A local average in the lattice gas with at most two particles to a bond on the hyperkagome lattice

The infinite hyperkagome lattice has sites A to F in each cell (x,y,z). The bonds are A–B(1,0,0), A–C, A–D, A–F(0,0,−1), B–C, B–E, B–F(−1,0,−1), C–D, C–E, D–E(0,−1,0), D–F, E–F(0,1,0) and their translates, where a bare letter means cell 0. Each site holds n = 0 to 2 particles, and cᵢⱼ is 1 if nᵢ + nⱼ > 2 and otherwise 0. The Boltzmann weight has a factor (1 − cᵢⱼ) for each bond and 2^nᵢ for each site. Bound ⟨nᵢ⟩ on site F, averaged over the lattice's symmetries, in any periodic Gibbs state.

Bounds are rounded outwards (lower ones down, upper ones up), and the gaps between them come from the printed numbers.

Averaging over lattice symmetries keeps a state Gibbs. In a Gibbs state any finite set of free sites has Boltzmann probabilities given its boundary (the Dobrushin–Lanford–Ruelle equations), but the boundary's distribution is unknown. So any quantity's average lies between its least and greatest conditional mean, and terms that average to zero by symmetry may be added to it first. The tables give these conditional means, with one boundary state for each distinct row of means, and in each ⟨X⟩ is the wanted average. Boundary states that break an exclusion, or leave the free sites no allowed state, cannot occur and are left out.

Let site 0 = A be free, with the boundary 1 = B(1,0,0), 2 = C, 3 = D, 4 = F(0,0,−1). Take X = n₀, Y = n₀², V = (n₁² + n₂² + n₃² + n₄²)/4 and W = (n₁ + n₂ + n₃ + n₄)/4. By symmetry ⟨Y⟩ = ⟨V⟩ and ⟨X⟩ = ⟨W⟩.
boundary | odds 0:1:2 | X | Y | V | W | X − (20/23)(Y − V) + (20/23)(X − W) | X − (2/3)(Y − V) + (2/3)(X − W)
0000 | 1:2:4 | 10/7 | 18/7 | 0 | 0 | 10/23 | 2/3
0001 | 1:2:0 | 2/3 | 2/3 | 1/4 | 1/4 | 0.667 | 2/3
0002 | 1:0:0 | 0 | 0 | 1 | 1/2 | 10/23 | 0.333
0011 | 1:2:0 | 2/3 | 2/3 | 1/2 | 1/2 | 0.667 | 2/3
0012 | 1:0:0 | 0 | 0 | 5/4 | 3/4 | 10/23 | 0.333
0022 | 1:0:0 | 0 | 0 | 2 | 1 | 0.870 | 2/3
0111 | 1:2:0 | 2/3 | 2/3 | 3/4 | 3/4 | 0.667 | 2/3
0112 | 1:0:0 | 0 | 0 | 3/2 | 1 | 10/23 | 0.333
1111 | 1:2:0 | 2/3 | 2/3 | 1 | 1 | 0.667 | 2/3
X − (20/23)(Y − V) + (20/23)(X − W) is least at 0000, 0002 and two other rows, so ⟨X⟩ ≥ 10/23. X − (2/3)(Y − V) + (2/3)(X − W) is greatest at 0000, 0001 and four other rows, so ⟨X⟩ ≤ 2/3.

Let sites 0 = F(0,0,−1), 1 = A and 2 = B(1,0,0) be free, with the boundary 3 = D(0,0,−1), 4 = E(0,−1,−1), 5 = C, 6 = D, 7 = C(1,0,0), 8 = E(1,0,0). Take X = (n₀ + n₁ + n₂)/3, Y = (n₀² + n₁² + n₂²)/3, V = (n₃² + n₄² + n₅² + n₆² + n₇² + n₈²)/6 and W = (n₃ + n₄ + n₅ + n₆ + n₇ + n₈)/6. By symmetry ⟨Y⟩ = ⟨V⟩ and ⟨X⟩ = ⟨W⟩.
boundary | odds 000:001:002:010:011:020:100:101:110:111:200 | X | Y | V | W | X − (5/6)(Y − V) + (X − W)
000000 | 1:2:4:2:4:4:2:4:4:8:4 | 2/3 | 34/39 | 0 | 0 | 0.607
000001 | 1:2:0:2:4:4:2:4:4:8:4 | 2/3 | 86/105 | 1/6 | 1/6 | 0.623
000002 | 1:0:0:2:0:4:2:0:4:0:4 | 28/51 | 44/51 | 2/3 | 1/3 | 0.601
000011 | 1:2:0:2:4:4:2:4:4:8:4 | 2/3 | 86/105 | 1/3 | 1/3 | 0.595
000101 | 1:2:0:2:4:0:2:4:4:8:4 | 2/3 | 70/93 | 1/3 | 1/3 | 0.651
000102 | 1:0:0:2:0:0:2:0:4:0:4 | 20/39 | 28/39 | 5/6 | 1/2 | 0.622
000111 | 1:2:0:2:4:0:2:4:4:8:4 | 2/3 | 70/93 | 1/2 | 1/2 | 0.623
000202 | 1:0:0:0:0:0:2:0:0:0:4 | 10/21 | 6/7 | 4/3 | 2/3 | 0.683
000211 | 1:2:0:0:0:0:2:4:0:0:4 | 20/39 | 28/39 | 1 | 2/3 | 139/234
001111 | 1:2:0:2:4:0:2:4:4:8:4 | 2/3 | 70/93 | 2/3 | 2/3 | 0.595
010101 | 1:2:0:2:4:0:2:4:4:8:0 | 2/3 | 2/3 | 1/2 | 1/2 | 0.694
010102 | 1:0:0:2:0:0:2:0:4:0:0 | 4/9 | 4/9 | 1 | 2/3 | 0.685
010111 | 1:2:0:2:4:0:2:4:4:8:0 | 2/3 | 2/3 | 2/3 | 2/3 | 0.667
010202 | 1:0:0:0:0:0:2:0:0:0:0 | 2/9 | 2/9 | 3/2 | 5/6 | 0.676
010211 | 1:2:0:0:0:0:2:4:0:0:0 | 4/9 | 4/9 | 7/6 | 5/6 | 0.657
011111 | 1:2:0:2:4:0:2:4:4:8:0 | 2/3 | 2/3 | 5/6 | 5/6 | 0.639
020202 | 1:0:0:0:0:0:0:0:0:0:0 | 0 | 0 | 2 | 1 | 0.667
020211 | 1:2:0:0:0:0:0:0:0:0:0 | 2/9 | 2/9 | 5/3 | 1 | 0.648
021111 | 1:2:0:2:4:0:0:0:0:0:0 | 4/9 | 4/9 | 4/3 | 1 | 0.630
111111 | 1:2:0:2:4:0:2:4:4:8:0 | 2/3 | 2/3 | 1 | 1 | 0.611
X − (5/6)(Y − V) + (X − W) is least at 000211, so ⟨X⟩ ≥ 139/234. X is greatest at 000000, 000001 and eight other rows, so ⟨X⟩ ≤ 2/3.

Using every such identity gives a linear program for the boundary states' probabilities. Each row below adds one set of free sites, which replaces any that it contains. Gaps are relative to |⟨nᵢ⟩|, which is 0.643 at the last row's midpoint.
region added | unknowns | ⟨nᵢ⟩ ≥ | ⟨nᵢ⟩ ≤ | gap | time
each single site | 13 | 0.434 | 0.667 | 36% | <0.01 s
A, B(1,0,0) | 63 | 0.6387 | 0.6481 | 1.5% | 0.01 s
F(0,0,−1), A, B(1,0,0) | 44 | 0.6413 | 0.6479 | 1.0% | 0.01 s
A, C, B(1,0,0) | 215 | 0.6415 | 0.6479 | 1.0% | 0.07 s
A, B, C, B(1,0,0) | 557 | 0.6416 | 0.6443 | 0.42% | 0.4 s
F(0,0,−1), A, C, D, B(1,0,0) | 864 | 0.6421 | 0.6433 | 0.19% | 2 s

In row 4, the range is [0.0000, 1.4286] from one region and its own symmetries alone, [0.5945, 0.6667] with identities between single sites and [0.6393, 0.6479] with those between pairs. The largest shifts, in total variation, that each neighbour alone can cause in a site's distribution sum to as much as 4×6/7 ≈ 3.43, so Dobrushin's criterion does not apply. With the weight 2^(nᵢ) changed to w^(nᵢ), row 4 gives [0.5344, 0.5435] at w = 5/4, [0.5764, 0.5843] at w = 3/2, [0.7297, 0.7337] at w = 3 and [0.8204, 0.8261] at w = 5.